Local energies for hard-core bosons on an open chain of seven sites

The bonds ⟨ij⟩ are 1–2, 2–3, 3–4, 4–5, 5–6, 6–7. N bosons, at most one to a site, have H = Σ [V nᵢnⱼ − t(bᵢ†bⱼ + bⱼ†bᵢ)]. Enclose the lowest eigenvalue E₀ for
  (a) N = 2; t = 2; V = −1 on 1–2, 6–7, 8 on 2–3, 5–6 and 1 elsewhere
  (b) N = 2; t = 2; V = 3

Bounds are rounded outwards (lower ones down, upper ones up). Percentages come from the rounded numbers as printed.

(a) No off-diagonal element is positive, so by Perron–Frobenius some ground state is nonnegative and has every symmetry. Up to the site permutation (1 7)(2 6)(3 5), the amplitudes (with their weights) are ψ₁ on 1100000 (2), ψ₂ on 1010000 (2), ψ₃ on 1001000 (2), ψ₄ on 1000100 (2), ψ₅ on 1000010 (2), ψ₆ on 1000001 (1), ψ₇ on 0110000 (2), ψ₈ on 0101000 (2), ψ₉ on 0100100 (2), ψ₁₀ on 0100010 (1), ψ₁₁ on 0011000 (2), ψ₁₂ on 0010100 (1). The weight w counts the configurations that share an amplitude. H is symmetric for the squared norm Σ wψ², and ⟨H⟩ = Σ wψ(Hψ)/Σ wψ². On the amplitudes, H acts as
  (Hψ)₁ = −ψ₁ − 2ψ₂
  (Hψ)₂ = −2ψ₁ − 2ψ₃ − 2ψ₇
  (Hψ)₃ = −2ψ₂ − 2ψ₄ − 2ψ₈
  (Hψ)₄ = −2ψ₃ − 2ψ₅ − 2ψ₉
  (Hψ)₅ = −2ψ₄ − 2ψ₆ − 2ψ₁₀
  (Hψ)₆ = −4ψ₅
  (Hψ)₇ = −2ψ₂ + 8ψ₇ − 2ψ₈
  (Hψ)₈ = −2ψ₃ − 2ψ₇ − 2ψ₉ − 2ψ₁₁
  (Hψ)₉ = −2ψ₄ − 2ψ₈ − 2ψ₁₀ − 2ψ₁₂
  (Hψ)₁₀ = −4ψ₅ − 4ψ₉
  (Hψ)₁₁ = −2ψ₈ + ψ₁₁ − 2ψ₁₂
  (Hψ)₁₂ = −4ψ₉ − 4ψ₁₁
The row sums are −3, −6, −6, −6, −6, −4, 4, −8, −8, −8, −3, −8, so E₀ ≥ −8 (Gershgorin).

For any positive ψ, the lowest level is a weighted average of the entry-by-entry ratios Hψ/ψ, as the overlap of ψ with that nonnegative ground state shows. So the least ratio is a lower bound (Barta), while ⟨H⟩ is an upper bound. ψ = (1, 2, 3, 4, 4, 3, 1, 4, 6, 6, 3, 6) gives Hψ = (−5, −10, −20, −26, −26, −16, −4, −26, −40, −40, −17, −36), with ratios of about −5, −5, −6.67, −6.5, −6.5, −5.33, −4, −6.5, −6.67, −6.67, −5.67, −6. The least gives E₀ ≥ −20/3 ≥ −6.6667, and ⟨H⟩ = (−10 − 40 − 120 − 208 − 208 − 48 − 8 − 208 − 480 − 240 − 102 − 216)/(2 + 8 + 18 + 32 + 32 + 9 + 2 + 32 + 72 + 36 + 18 + 36) = −1888/297 ≤ −6.3569.

ψ = (2, 4, 8, 11, 11, 7, 3, 11, 17, 18, 7, 15) gives Hψ = (−10, −26, −52, −72, −72, −44, −6, −70, −110, −112, −45, −96), with ratios of about −5, −6.5, −6.5, −6.55, −6.55, −6.29, −2, −6.36, −6.47, −6.22, −6.43, −6.4. The least gives E₀ ≥ −72/11 ≥ −6.5455, and ⟨H⟩ = (−40 − 208 − 832 − 1584 − 1584 − 308 − 36 − 1540 − 3740 − 2016 − 630 − 1440)/(8 + 32 + 128 + 242 + 242 + 49 + 18 + 242 + 578 + 324 + 98 + 225) = −6979/1093 ≤ −6.3851.

Hence −6.5455 ≤ E₀ ≤ −6.3851, a gap of 3.0% of the trial energy's depth below the best unsymmetrized configuration (at −1). Numerically (uncertified) E₀ ≈ −6.4009, so the lower bound has 90% of the slack.

(b) Now
  (Hψ)₁ = 3ψ₁ − 2ψ₂
  (Hψ)₂ = −2ψ₁ − 2ψ₃ − 2ψ₇
  (Hψ)₃ = −2ψ₂ − 2ψ₄ − 2ψ₈
  (Hψ)₄ = −2ψ₃ − 2ψ₅ − 2ψ₉
  (Hψ)₅ = −2ψ₄ − 2ψ₆ − 2ψ₁₀
  (Hψ)₆ = −4ψ₅
  (Hψ)₇ = −2ψ₂ + 3ψ₇ − 2ψ₈
  (Hψ)₈ = −2ψ₃ − 2ψ₇ − 2ψ₉ − 2ψ₁₁
  (Hψ)₉ = −2ψ₄ − 2ψ₈ − 2ψ₁₀ − 2ψ₁₂
  (Hψ)₁₀ = −4ψ₅ − 4ψ₉
  (Hψ)₁₁ = −2ψ₈ + 3ψ₁₁ − 2ψ₁₂
  (Hψ)₁₂ = −4ψ₉ − 4ψ₁₁
The row sums are 1, −6, −6, −6, −6, −4, −1, −8, −8, −8, −1, −8, so E₀ ≥ −8.

ψ = (1, 2, 3, 4, 4, 3, 2, 4, 6, 6, 2, 5) gives Hψ = (−1, −12, −20, −26, −26, −16, −6, −26, −38, −40, −12, −32), with ratios of about −1, −6, −6.67, −6.5, −6.5, −5.33, −3, −6.5, −6.33, −6.67, −6, −6.4. The least gives E₀ ≥ −20/3 ≥ −6.6667, and ⟨H⟩ = (−2 − 48 − 120 − 208 − 208 − 48 − 24 − 208 − 456 − 240 − 48 − 160)/(2 + 8 + 18 + 32 + 32 + 9 + 8 + 32 + 72 + 36 + 8 + 25) = −295/47 ≤ −6.2765.

ψ = (1, 4, 8, 11, 11, 7, 3, 10, 16, 17, 5, 13) gives Hψ = (−5, −24, −50, −70, −70, −44, −19, −64, −102, −108, −31, −84), with ratios of about −5, −6, −6.25, −6.36, −6.36, −6.29, −6.33, −6.4, −6.375, −6.35, −6.2, −6.46. The least gives E₀ ≥ −84/13 ≥ −6.4616, and ⟨H⟩ = (−10 − 192 − 800 − 1540 − 1540 − 308 − 114 − 1280 − 3264 − 1836 − 310 − 1092)/(2 + 32 + 128 + 242 + 242 + 49 + 18 + 200 + 512 + 289 + 50 + 169) ≤ −6.3559.

Hence −6.4616 ≤ E₀ ≤ −6.3559, a gap of 1.7% of the trial energy's depth below the best unsymmetrized configuration (at 0). Numerically E₀ ≈ −6.3574, so the lower bound has 99% of the slack.